Random isotopes in a harmonic honeycomb bilayer: the zero-point energy

Atoms of mass 1 on the infinite honeycomb bilayer (one layer directly above the other) have one displacement x each. A site has 3 in-plane bonds and 1 interlayer bond. A bond costs ½K(x_i − x_j)², with K = 1 (in-plane) and 2 (interlayer). Independently, with probability 1/2, each atom has its mass multiplied by 4.
Bound the quantum ground-state energy per atom, e, with ħ = 1.

Bounds and ranges, including those in percent, are rounded outwards (lower ends down, upper ends up). Gaps and other percentages come from the printed bounds.

Let ξ = 1 or 1/4 be the factor on an atom's inverse mass, so that ξ_k = ⟨ξᵏ⟩ = 5/8, 17/32, 65/128, 257/512, 1025/2048. With D the force-constant matrix in mass-weighted coordinates, e = ½ tr √D per atom. This is 1.06509 to 1.06514 if every ξ = 1, and 0.53254 to 0.53257 if every ξ = 1/4. It is jointly concave in the ξ's and, as a trace norm, jointly convex in their square roots. By Jensen's inequality, the uniform crystal with ξ = 5/8 gives e ≤ 0.8421, and that with ξ = 9/16 = ⟨√ξ⟩² gives e ≥ 0.7988. The latter is also the energy of two pure domains, up to rounding.

At most μ₀ = 1 mode per atom can have ω > 0. The moments μ_k = tr Dᵏ per atom are sums over closed walks on the atoms. Staying has the weight 5/m, and stepping along a bond −K/m. Using one atom j times brings a factor ξ_j:
μ₁ = 5ξ₁ = 25/8
μ₂ = 25ξ₂ + 7ξ₁² = 1025/64
μ₃ = 125ξ₃ + 105ξ₁ξ₂ = 25175/256
μ₄ = 625ξ₄ + 700ξ₁ξ₃ + 369ξ₂² + 60ξ₁²ξ₂ + 24ξ₁⁴ = 671891/1024
μ₅ = 3125ξ₅ + 4375ξ₁ξ₄ + 4850ξ₂ξ₃ + 750ξ₁²ξ₃ + 750ξ₁ξ₂² + 600ξ₁³ξ₂ = 18857375/4096

Now 2e sums ω over the modes, and μ_k sums ω²ᵏ. By Hölder's inequality, e ≤ ½√(μ₀μ₁) ≤ 0.8839 and e ≥ ½√(μ₁³/μ₂) ≥ 0.6901. Polynomials that are nonnegative for ω ≥ 0 and have no odd power beyond ω, summed over the modes, do better:
(ω − 1)²(ω − 2.5)²(ω² + 7ω + 14.75) = ω⁶ − 17ω⁴ + 138.1875ω² − 214.375ω + 92.1875 ≥ 0, so 428.75e ≤ 92.1875μ₀ + 138.1875μ₁ − 17μ₂ + μ₃, or e ≤ 0.8166.
ω(ω − 1.5)²(ω − 2.5)²(316ω³ + 2528ω² + 7201ω + 7680) = 316ω⁸ − 5597ω⁶ + 36387.25ω⁴ − 129135.9375ω² + 108000ω ≥ 0, so 216000e ≥ 129135.9375μ₁ − 36387.25μ₂ + 5597μ₃ − 316μ₄, or e ≥ 0.7585.

Such polynomials with n double roots need the moments up to μ_2n, and the best roots are Gauss nodes. The moments are exact, from an expansion in the fluctuations of ξ with the listed number of terms.
n | μ_2n/μ_(2n−1) | terms | e ≥ | e ≤ | gap/upper bound | seconds from n − 1 to n
2 | 6.67 | 220 | 0.763 | 0.816 | 6.5% | 0.002
3 | 7.27 | 1268 | 0.7869 | 0.8068 | 2.5% | 0.007
4 | 7.64 | 6751 | 0.7935 | 0.8041 | 1.3% | 0.02
5 | 7.89 | 34605 | 0.7968 | 0.8029 | 0.76% | 0.1
6 | 8.06 | 173863 | 0.7986 | 0.8024 | 0.47% | 0.8
7 | 8.19 | 859559 | 0.79962 | 0.80208 | 0.31% | 5
In all, 0.79962 ≤ e ≤ 0.80208.

The random mixture lies 0.09% to 0.41% above two pure domains, so zero-point motion strictly favours demixing. At other probabilities, with n = 6 or the domains for the lower bound:
probability | μ₁ | μ₂ | e ≥ | e ≤ | excess over domains
0.1 | 4.625 | 28.645625 | 1.01183 (domains) | 1.01346 | at most 0.17%
0.25 | 4.0625 | 23.762 | 0.93195 (domains) | 0.93476 | at most 0.31%
0.75 | 2.1875 | 8.7617 | 0.66567 (domains) | 0.66855 | at most 0.44%
0.9 | 1.625 | 4.645625 | 0.58579 (domains) | 0.58756 | at most 0.31%